Consistent marginals for the spin-1 XXZ chain with a field along z

Each site n ∈ ℤ has a spin Sₙ of length 1 (ħ = 1), and

H = Σₙ [SˣₙSˣₙ₊₁ + SʸₙSʸₙ₊₁ + 3 SᶻₙSᶻₙ₊₁ − 2 Sᶻₙ].

Bound the ground-state energy per site, e, by requiring a cluster's density matrix to look translation invariant.

Gaps and percentages come from the printed, rounded numbers, unless stated otherwise.

On S₁S₂S₃, sharing each term equally among its copies gives

K = (1/2) (Sˣ₁Sˣ₂ + Sʸ₁Sʸ₂ + Sˣ₂Sˣ₃ + Sʸ₂Sʸ₃) + (3/2) (Sᶻ₁Sᶻ₂ + Sᶻ₂Sᶻ₃) − (2/3) (Sᶻ₁ + Sᶻ₂ + Sᶻ₃),

whose translates add up to H. The lowest sectors of K begin at −2.504 for total Sᶻ = −1 (6 states), −2.186 for 0 (7) and −3.8371 for 1 (6). The lowest is a root of 108λ³ + 540λ² + 441λ − 157. So e ≥ −3.838 (bounds are verified and rounded outwards). Averaged over translations, the true state has the same reduced density matrix (marginal) on S₁S₂ and S₂S₃, and minimizing ⟨K⟩ under that condition raises the bound to −3.140. To see what matters, each row below requires one more operator to have the same mean on all its copies in the cluster. Each was picked for its gain and simplicity, from up to 13 tried at that step.

operator | copies' means in the previous optimal density matrix | e ≥ | part of the full gain so far | lost if only this row is dropped (from unrounded values)
Sᶻₙ | 0.97, −0.94, 0.97 | −3.179 | 94% | 0.5%
(Sᶻₙ)² | 0.964, 0.938, 0.964 | −3.158 | 97% | 4%
Sᶻₙ(Sᶻₙ₊₁)² | 0.007, −0.005 | −3.151 | 98% | 1%

The multipliers of these conditions add terms that cancel between translates. Rounded, they give the certificate

K′ = 0.5 (Sˣ₁Sˣ₂ + Sʸ₁Sʸ₂) + 0.5 (Sˣ₂Sˣ₃ + Sʸ₂Sʸ₃) + 1.5 Sᶻ₁Sᶻ₂ + 1.5 Sᶻ₂Sᶻ₃ − 1.2 Sᶻ₁ − 0.8 Sᶻ₃ + 1.2 (Sᶻ₁)² − 2.2 (Sᶻ₂)² + (Sᶻ₃)² + Sᶻ₁(Sᶻ₂)² − Sᶻ₂(Sᶻ₃)².

On |1, 1, −1⟩, |1, 0, 0⟩, |1, −1, 1⟩, |0, 1, 0⟩, |0, 0, 1⟩, |−1, 1, 1⟩ the matrix is [[−0.4, 0.5, 0, 0, 0, 0], [0.5, 0, 0.5, 0.5, 0, 0], [0, 0.5, −3, 0, 0.5, 0], [0, 0.5, 0, −2.2, 0.5, 0], [0, 0, 0.5, 0.5, 0.2, 0.5], [0, 0, 0, 0, 0.5, −1.6]]. The lowest sectors of K′ begin at −3.109 for total Sᶻ = −1, −3.142 for 0 and −3.1882 for 1. So e ≥ −3.189. The last row's −3.151 uses the multipliers before rounding, and the full −3.140 uses all the conditions, in separate certificates.

On S₁…S₄, equal shares give −3.1584, and equal marginals on S₁S₂S₃ and S₂S₃S₄ give −3.1242.

operator | copies' means in the previous optimal density matrix | e ≥ | part of the full gain so far | lost if only this row is dropped (from unrounded values)
SᶻₙSᶻₙ₊₁ | −0.952, −0.917, −0.952 | −3.1355 | 67% | 3%
Sᶻₙ | 0.022, −0.0004, −0.0004, 0.022 | −3.1304 | 82% | 3%
Sᶻₙ(Sᶻₙ₊₁)² | 0.007, 0.0003, −0.007 | −3.1286 | 87% | 13%
(Sᶻₙ)²(Sᶻₙ₊₁)² | 0.952, 0.947, 0.958 | −3.1252 | 97% | 12%
SᶻₙSˣₙ₊₁Sˣₙ₊₂ + SᶻₙSʸₙ₊₁Sʸₙ₊₂ | −0.001, −0.009 | −3.1246 | 99% | 2%

Rounded, the multipliers of these conditions give

K″ = 0.335 (Sˣ₁Sˣ₂ + Sʸ₁Sʸ₂) + 0.33 (Sˣ₂Sˣ₃ + Sʸ₂Sʸ₃) + 0.335 (Sˣ₃Sˣ₄ + Sʸ₃Sʸ₄) + 0.17 Sᶻ₁Sᶻ₂ + 1.89 Sᶻ₂Sᶻ₃ + 0.94 Sᶻ₃Sᶻ₄ + 0.325 Sᶻ₁ − 1.345 Sᶻ₂ − 0.11 Sᶻ₃ − 0.87 Sᶻ₄ − 0.4 Sᶻ₁(Sᶻ₂)² + 1.195 Sᶻ₂(Sᶻ₃)² − 0.795 Sᶻ₃(Sᶻ₄)² + 0.025 (Sᶻ₁)²(Sᶻ₂)² − 0.805 (Sᶻ₂)²(Sᶻ₃)² + 0.78 (Sᶻ₃)²(Sᶻ₄)² + 0.145 (Sᶻ₁Sˣ₂Sˣ₃ + Sᶻ₁Sʸ₂Sʸ₃) − 0.145 (Sᶻ₂Sˣ₃Sˣ₄ + Sᶻ₂Sʸ₃Sʸ₄).

The lowest sectors of K″ begin at −3.1262 for total Sᶻ = 0, −3.123 for 1 and −3.066 for 2. So e ≥ −3.1262. The last row's −3.1246 uses the multipliers before rounding, and the full −3.1242 uses all the conditions, in separate certificates.

Matrix-product states of bond dimension χ give e ≤ −3.1115 (χ = 2), −3.1126 (χ = 4) and −3.1127 (χ = 8 to 32). The best product state found has −3.0000, so the correlation energy is about 0.1127. The table's three lower bounds impose no condition, equal means for the terms of H, and equal marginals. The gap from the third to −3.1127 is given relative to the correlation energy.

cluster | states | no condition | terms of H | marginals | gap | time
S₁S₂ | 9 | −3.562 | −3.562 | −3.562 | 399% | 0.3 s
S₁S₂S₃ | 27 | −3.838 | −3.179 | −3.140 | 24% | 0.04 s
S₁…S₄ | 81 | −3.1584 | −3.130 | −3.1242 | 10% | 0.06 s
S₁…S₅ | 243 | −3.542 | −3.1215 | −3.1144 | 1.5% | 0.3 s

Hence −3.1144 ≤ e ≤ −3.1127. The lower bound comes from the marginals on S₁…S₅, by a separate certificate that is not printed. On S₁…S₅, operators outside H close 81% of the gap left at −3.1215.

uncertified mean (a selection) | optimum on 3 spins | on 5 | trial state
SˣₙSˣₙ₊₁ + SʸₙSʸₙ₊₁ | −0.307 | −0.237 | −0.229
SᶻₙSᶻₙ₊₁ | −0.943 | −0.959 | −0.961
Sᶻₙ | 0.001 | 0.000 | 0.000
(Sᶻₙ)² | 0.963 | 0.973 | 0.975

The optimum has entropy 1.00 bits on S₁S₂S₃ but 1.23 on S₁S₂, a drop that no translation-invariant state can have. On S₁…S₅ the drop is 0.18 bits.